Bound states of a waveguide junction with three leads

· · · ← A · ·
· · · · B · ↑
← C · · D E F
· G H I J K ·
· · L · M · ·

A to M are unit squares. Each arrow continues its row or column to infinity. With hard walls, bound the eigenvalues λₙ of −∇² below the continuum.

Bounds are rounded outwards (lower ones down, upper ones up). Gaps and binding energies come from the printed numbers.

The leads are 1 wide, so the continuum's edge is π² = 9.869604. Cutting off the leads and separating these pieces, with Neumann conditions on all sides that aren't entirely wall, can only lower any level that lies below the edge:

piece | size | hard on | levels/π²
A | 1×1 | right, top | (1/2)² + (1/2)² = 1/2; too high: (1/2)² + (3/2)² = 5/2
B | 1×1 | left, right | too high: 1 + 0 = 1
CG, HL | 1×2 | bottom, top | 0 + (1/2)² = 1/4; too high: 0 + 1 = 1
DEF | 3×1 | left, right | (1/3)² + 0 = 1/9; (2/3)² + 0 = 4/9; too high: 1 + 0 = 1
I | 1×1 | bottom, top | too high: 0 + 1 = 1
JK | 2×1 | right | (1/4)² + 0 = 1/16; (3/4)² + 0 = 9/16; too high: (1/4)² + 1 = 17/16
M | 1×1 | left, right, bottom | too high: 1 + (1/2)² = 5/4

With seven values below 1, at most seven levels lie there. Hard walls around DEJK (2×2, with 1/2) prove at least one.

Cut each lead off. A hard wall at the cut raises the levels. A Robin wall with the coefficient κ = √(t − ε), where t is that lead's threshold, can only lower any level that lies below the energy ε. With ε at the edge, finite elements (Lehmann–Goerisch from below, Ritz from above) bracket the count:

lead kept, in widths | Robin levels ≥ | hard levels ≤ | count | time
0 | 4.004, 7.241, 7.554, 8.184, 8.688, 9.172, 10.54 | 4.033, 7.663, 8.193, 9.822, 10.85 | 4 to 6 | 0.4 s
1/2 | 4.020, 7.496, 7.907, 8.802, 9.077, 9.414, 10.46 | 4.023, 7.565, 8.036, 9.374, 9.803, 10.36 | 5 to 6 | 0.4 s
3/2 | 4.021, 7.530, 7.968, 8.996, 9.251, 9.539, 10.29 | 4.022, 7.535, 7.978, 9.085, 9.384, 9.751, 10.65 | 6 | 0.5 s

Putting ε at each level gives the lower bounds below, and trial tails that decay at the rate κ give the upper ones. Binding is the edge minus the upper bound.

n | κ | lower | upper | binding/edge | gap/binding
1 | 2.418 | 4.02112 | 4.02116 | 59.3% | 0.00068%
2 | 1.528 | 7.53235 | 7.53259 | 23.7% | 0.010%
3 | 1.376 | 7.97285 | 7.97321 | 19.2% | 0.019%
4 | 0.9118 | 9.03768 | 9.03789 | 8.43% | 0.025%
5 | 0.7494 | 9.30763 | 9.30780 | 5.69% | 0.030%
6 | 0.5077 | 9.61118 | 9.61166 | 2.61% | 0.19%

So exactly six levels lie below the edge. The maps give the trial probabilities in percent (uncertified), with the sign of ψ, or ± where both signs matter.

n = 1, with under 1% in the leads:
 ·  ·  · <1  ·  ·
 ·  ·  ·  1  ·  ·
<1  ·  · 23 22  1
<1 <1  1 32 19  ·
 · <1  ·  1  ·  ·

n = 2, with 2% in the leads:
  ·   ·   ·  <1   ·   ·
  ·   ·   ·  <1   ·   ·
 +8   ·   ·  ±1  −4  −1
+20 +42  +9  +5  <1   ·
  ·  +7   ·  +1   ·   ·

n = 3, with 3% in the leads:
  ·   ·   ·  <1   ·   ·
  ·   ·   ·  −1   ·   ·
 −3   ·   ·  ±3 −23 −11
 −6  −6  +5 +30  ±3   ·
  ·  −1   ·  +5   ·   ·

n = 4, with 20% in the leads:
  ·   ·   · +31   ·   ·
  ·   ·   · +22   ·   ·
 <1   ·   · +12  ±4  −7
 <1  <1  <1  ±1  −2   ·
  ·  <1   ·  −1   ·   ·

n = 5, with 27% in the leads:
  ·   ·   ·  −2   ·   ·
  ·   ·   ·  <1   ·   ·
+33   ·   ·  <1  −1  −3
 +9 −15  −5  <1  <1   ·
  ·  −5   ·  <1   ·   ·

n = 6, with 39% in the leads:
  ·   ·   · +12   ·   ·
  ·   ·   ·  ±2   ·   ·
 +2   ·   · −10  ±4 +17
 <1  −2  +1  +7  <1   ·
  ·  −1   ·  +3   ·   ·